One electron in BHe₃¹⁰⁺, with neighbouring nuclei 0.5 bohr apart

Nuclei of charges 5, 2, 2 and 2 are fixed at the corners of a regular tetrahedron of edge 0.5 bohr. In atomic units and in the continuum, an electron has h = −∇²/2 − Σ Zₖ/rₖ. Bound its lowest level E.

Final and intermediate bounds are rounded outwards (lower ones down, upper ones up), with their coefficients and those of P rounded in the safe direction. Gaps come from the printed bounds.

1. The united atom. With kinetic shares 5/11, 2/11, 2/11, 2/11, h is an average of atoms of charge 11, so E ≥ −11²/2 = −60.5.

2. One function on each nucleus. With K = (κ² − ∇²)/2, each 1/rₖ is K/κ on e^(−κrₖ) and at most K/(2κ) on its K-orthogonal complement (Coulomb Sturmians). In K's inner product their normalized overlap is S = (1 + κd)e^(−κd) at distance d. So h's nth level is at least −κ²/2 if Σ Zₖ + λₙ ≤ 2κ, where λₙ is the nth largest eigenvalue of SₖₗZₗ.
At κ = 8.08, S is at most 0.0887 (d = 0.5), and λ₁ is at most the largest row sum with the weights 1, 0.16, 0.16, 0.16:
nucleus 1: 5 + 0.96·0.0887 ≤ 5.086
nuclei 2, 3 and 4: 2 + (5.64·0.0887)/0.16 ≤ 5.127
As 11 + 5.127 ≤ 2·8.08, E ≥ −8.08²/2 ≥ −32.65.

3. Sharing between pairs of nuclei. Take a charge 5/3 from each end of 1–2, 1–3, 1–4 and a charge 1/6 from each end of 2–3, 2–4, 3–4, and share the kinetic energy in proportion to charge. That makes h an average of diatomics h′ with charges 11/2 and 11/2. Let R be a diatomic's length, and r₁ and r₂ the distances to its ends. Put ξ = (r₁ + r₂)/R, η = (r₂ − r₁)/R, x = η² and ψ = (ξ + c)^σ·e^(−pξ)P(x), with σ = 11R/(2p) − 1. Then h′ψ/ψ + 2p²/R² = (GP/P − f)/(2r₁r₂), where y = 1/(ξ + c),
f = σ[2pc + σ + 1 − 2(p(c² − 1) + cσ)y + (σ − 1)(c² − 1)y²] and GP = (1 − x)(p²P − 2P′ − 4xP″) + 4xP′.
By Barta's inequality, P > 0 and GP ≥ P·max f prove that h′ is at least −2p²/R². P comes from the power series, and a polynomial is nonnegative on [0, 1] if its coefficients' running sums are.
R = 0.5, p = 1.91: σ = 5.5/3.82 − 1 ≈ 0.43979, and c = 0.9 gives f ≤ 2.146 − 0.028y + 0.047y² ≤ 2.146 for 0 < y ≤ 1/1.9. P = 1 + 0.75x + 0.16x² has GP − 2.146P = 0.0021 + 0.058475x + 0.704261x² − 0.583696x³, with running sums 0.0021, 0.060575, 0.764836, 0.18114. So h′ ≥ −2·1.91²/0.5² ≥ −29.19.
R = 0.5, p = 1.91: σ = 5.5/3.82 − 1 ≈ 0.43979, and c = 0.9 gives f ≤ 2.146 − 0.028y + 0.047y² ≤ 2.146 for 0 < y ≤ 1/1.9. P = 1 + 0.75x + 0.16x² has GP − 2.146P = 0.0021 + 0.058475x + 0.704261x² − 0.583696x³, with running sums 0.0021, 0.060575, 0.764836, 0.18114. So h′ ≥ −2·1.91²/0.5² ≥ −29.19.
Hence E ≥ −(10/11)·29.19 − (1/11)·29.19 = −29.19.

4. A ball around each nucleus. For any vector field F, −∇² ≥ div F − F². Take F outward, of size Z(1 − x²) with x = r/a, in disjoint balls of radius a, and zero outside. In a ball that leaves the potential −W, with W ≤ Z²(1 − x²)²/2 + 2Zx/a + Σ Zₖ/(dₖ − ax), summed over the other nuclei at distances dₖ. That sum is convex, so it lies below its chord. The resulting quartic is convex for x ≥ 0.6, and below that x² − x⁴/2 ≥ 0.82x². Outside the balls the attraction is harmonic, so it peaks on a surface, where it's below W. Hence E ≥ −max W.
Nucleus 1, a = 0.275: the chord runs from 6/0.5 = 12 to 6/0.225 ≤ 26.67, so
W ≤ 24.5 + 51.04x − 25x² + 25x⁴/2 ≤ max(24.5 + 0.6·51.04 − 0.36·20.5, 63.04) = 63.04.
Nuclei 2, 3 and 4, a = 0.225: the chord runs from 9/0.5 = 18 to 9/0.275 ≤ 32.73, so
W ≤ 20 + 32.51x − 4x² + 2x⁴ ≤ max(20 + 0.6·32.51 − 0.36·3.28, 50.51) = 50.51.
So E ≥ −63.04.

5. A trial state. Put e^(−s) at nucleus 1, with s = 5.2r. Its kinetic energy is (1/2)·5.2², and its potential is 5.2·v(s), with v = 1/s − (1/s + 1)e^(−2s).
Charge 5 at the centre: v = 1.
Charge 6 at distance 0.5: s = 2.6 and v ≥ 0.37697.
So E ≤ (1/2)·5.2² − 5.2·(5 + 6·0.37697) ≤ −24.24.

Result: −29.19 ≤ E ≤ −24.24. Relative to the trial state's total binding, 24.24, the gaps are 150% (united atom), 34.7% (Sturmians), 20.4% (pairs of nuclei) and 160% (balls). A Gaussian basis gives −25.23 (uncertified), 3.96 above the lower bound and 0.99 below the upper. The nuclei repel by 42/0.5 = 84, so the total is at least 54.81, above the −25/2 of separated nuclei.

Second case. Nuclei of charges 5, 2, 2 and 2 are fixed at the corners of a regular tetrahedron of edge 1.65 bohr.

1. The united atom. As in the last case.

2. A ball around each nucleus.
Nucleus 1, a = 0.9075: the chord runs from 6/1.65 ≤ 3.637 to 6/0.7425 ≤ 8.081, so
W ≤ 16.137 + 15.47x − 25x² + 25x⁴/2 ≤ max(16.137 + 15.47²/(4·20.5), 19.107) ≤ 19.11.
Nuclei 2, 3 and 4, a = 0.7425: the chord runs from 9/1.65 ≤ 5.455 to 9/0.9075 ≤ 9.918, so
W ≤ 7.455 + 9.851x − 4x² + 2x⁴ ≤ max(7.455 + 0.6·9.851 − 0.36·3.28, 15.306) ≤ 15.31.
So E ≥ −19.11.

3. A trial state. Put e^(−s) at nucleus 1, with s = 5r. Its kinetic energy is (1/2)·5², and its potential is 5·v(s), with v = 1/s − (1/s + 1)e^(−2s).
Charge 5 at the centre: v = 1.
Charge 6 at distance 1.65: s = 8.25 and v ≥ 0.12121.
So E ≤ (1/2)·5² − 5·(5 + 6·0.12121) ≤ −16.13.

Result: −19.11 ≤ E ≤ −16.13. Relative to the trial state's total binding, 16.13, the gaps are 275% (united atom) and 18.5% (balls). The nuclei repel by 42/1.65 ≥ 25.45, so the total is at least 6.34, above the −25/2 of separated nuclei.

Third case. Nuclei of charges 5, 2, 2 and 2 are fixed at the corners of a regular tetrahedron of edge 2 bohr.

1. The united atom. As in the last case.

2. A ball around each nucleus.
Nucleus 1, a = 1.1: the chord runs from 6/2 = 3 to 6/0.9 ≤ 6.667, so
W ≤ 15.5 + 12.76x − 25x² + 25x⁴/2 ≤ max(15.5 + 12.76²/(4·20.5), 15.76) ≤ 17.49.
Nuclei 2, 3 and 4, a = 0.9: the chord runs from 9/2 = 4.5 to 9/1.1 ≤ 8.182, so
W ≤ 6.5 + 8.127x − 4x² + 2x⁴ ≤ max(6.5 + 0.6·8.127 − 0.36·3.28, 12.627) ≤ 12.63.
So E ≥ −17.49.

3. A trial state. Put e^(−s) at nucleus 1, with s = 5r. Its kinetic energy is (1/2)·5², and its potential is 5·v(s), with v = 1/s − (1/s + 1)e^(−2s).
Charge 5 at the centre: v = 1.
Charge 6 at distance 2: s = 10 and v ≥ 0.099999.
So E ≤ (1/2)·5² − 5·(5 + 6·0.099999) ≤ −15.49.

Result: −17.49 ≤ E ≤ −15.49. Relative to the trial state's total binding, 15.49, the gaps are 291% (united atom) and 12.9% (balls). The nuclei repel by 42/2 = 21, so the total is at least 3.51, above the −25/2 of separated nuclei.